Eight impenetrable particles of unequal masses

Point particles of masses 3, 4, 3, 3, 3, 2, 4 and 4 keep that order in a hard box of length 1. H = −Σ(1/mᵢ)∂ᵢ², and ψ vanishes at every contact, so this is a billiard in an 8-simplex. Bound its ground energy E, in units of π².

Bounds are rounded outwards (lower ones down, upper ones up). Percentages come from the printed bounds.

Equal masses m are free fermions with E = 204/m, and adding mass lowers E, so 51 ≤ E ≤ 102.

Let s₀, …, s₈ be the gaps. Their product φ is positive, and its local energy Hφ/φ, whose minimum is a lower bound (Barta), is 2/(3s₀s₁) + 1/(2s₁s₂) + 2/(3s₂s₃) + 2/(3s₃s₄) + 2/(3s₄s₅) + 1/(s₅s₆) + 1/(2s₆s₇) + 1/(2s₇s₈). Apply AM–GM with the weights (8, 4, 6, 6, 5, 8, 4, 7)/48. The resulting monomial is least at s = (8, 12, 10, 12, 11, 13, 12, 11, 7)/96, so π²E ≥ 8×48³/(7⁷·8⁸·10¹⁰·11²²·12³⁶·13¹³·15⁵·16¹⁶·18¹²·24⁸·28⁷)^(1/48), or E ≥ 40.11.

Dropping the kinetic energy of every (k + 1)-th particle turns it into a wall that may stand anywhere. A block between walls costs e/length², and by Hölder the blocks together cost at least (Σ∛e)³. Unequal blocks are triangles and tetrahedra, certified by finite elements. Their e and all cube roots are rounded down.

k | frozen particles | blocks' masses and e | cost
1 | 1, 3, 5, 7 | (4) 1/4; (3) 1/3; (2) 1/2; (4) 1/4 | (0.629 + 0.693 + 0.793 + 0.629)³ ≥ 20.66
1 | 2, 4, 6, 8 | (3) 1/3; (3) 1/3; (3) 1/3; (4) 1/4 | (0.693 + 0.693 + 0.693 + 0.629)³ ≥ 19.85
2 | 1, 4, 7 | (4, 3) 1.450; (3, 2) 2.062; (4) 1/4 | (1.131 + 1.272 + 0.629)³ ≥ 27.87
2 | 2, 5, 8 | (3) 1/3; (3, 3) 5/3; (2, 4) 1.821 | (0.693 + 1.185 + 1.221)³ ≥ 29.76
2 | 3, 6 | (3, 4) 1.450; (3, 3) 5/3; (4, 4) 5/4 | (1.131 + 1.185 + 1.077)³ ≥ 39.06
3 | 1, 5 | (4, 3, 3) 4.237; (2, 4, 4) 4.581 | (1.618 + 1.660)³ ≥ 35.22
3 | 2, 6 | (3) 1/3; (3, 3, 3) 14/3; (4, 4) 5/4 | (0.693 + 1.671 + 1.077)³ ≥ 40.74
3 | 3, 7 | (3, 4) 1.450; (3, 3, 2) 5.427; (4) 1/4 | (1.131 + 1.757 + 0.629)³ ≥ 43.50
3 | 4, 8 | (3, 4, 3) 4.304; (3, 2, 4) 4.873 | (1.626 + 1.695)³ ≥ 36.62

Each particle moves in k of its k + 1 rows, so E ≥ 20.66 + 19.85 ≥ 40.51, E ≥ (27.87 + 29.76 + 39.06)/2 ≥ 48.34 and E ≥ (35.22 + 40.74 + 43.50 + 36.62)/3 ≥ 52.02. From above, try Πsᵃ, with a power a for each gap.

gap | adjacent Σ1/m | a | Σ(1/m)/(2a − 1) | mean s
s₀ | 1/3 | 5/4 | 2/9 | 3.5/36 = 0.097
s₁ | 1/3 + 1/4 = 7/12 | 3/2 | 7/24 | 4/36 = 0.111
s₂ | 1/4 + 1/3 = 7/12 | 3/2 | 7/24 | 4/36 = 0.111
s₃ | 1/3 + 1/3 = 2/3 | 3/2 | 1/3 | 4/36 = 0.111
s₄ | 1/3 + 1/3 = 2/3 | 3/2 | 1/3 | 4/36 = 0.111
s₅ | 1/3 + 1/2 = 5/6 | 7/4 | 1/3 | 4.5/36 = 0.125
s₆ | 1/2 + 1/4 = 3/4 | 7/4 | 3/10 | 4.5/36 = 0.125
s₇ | 1/4 + 1/4 = 1/2 | 3/2 | 1/4 | 4/36 = 0.111
s₈ | 1/4 | 5/4 | 1/6 | 3.5/36 = 0.097

With Σ(2a + 1) = 36 and the fourth column's sum, Dirichlet's integral gives π²E ≤ 35×34×(227/90)/4. A polynomial factor improves on it:

degree | terms | E ≤ | excess over 52.02 | time
0 | 1 | 76.03 | 46% | 6 ms
1 | 9 | 75.11 | 44% | 7 ms
2 | 45 | 70.25 | 35% | 10 ms
3 | 165 | 68.70 | 32% | 40 ms

So 52.02 ≤ E ≤ 68.70, where the lower bound is that of k = 3. The last trial state has the mean gaps (0.093, 0.112, 0.113, 0.119, 0.119, 0.128, 0.124, 0.107, 0.085).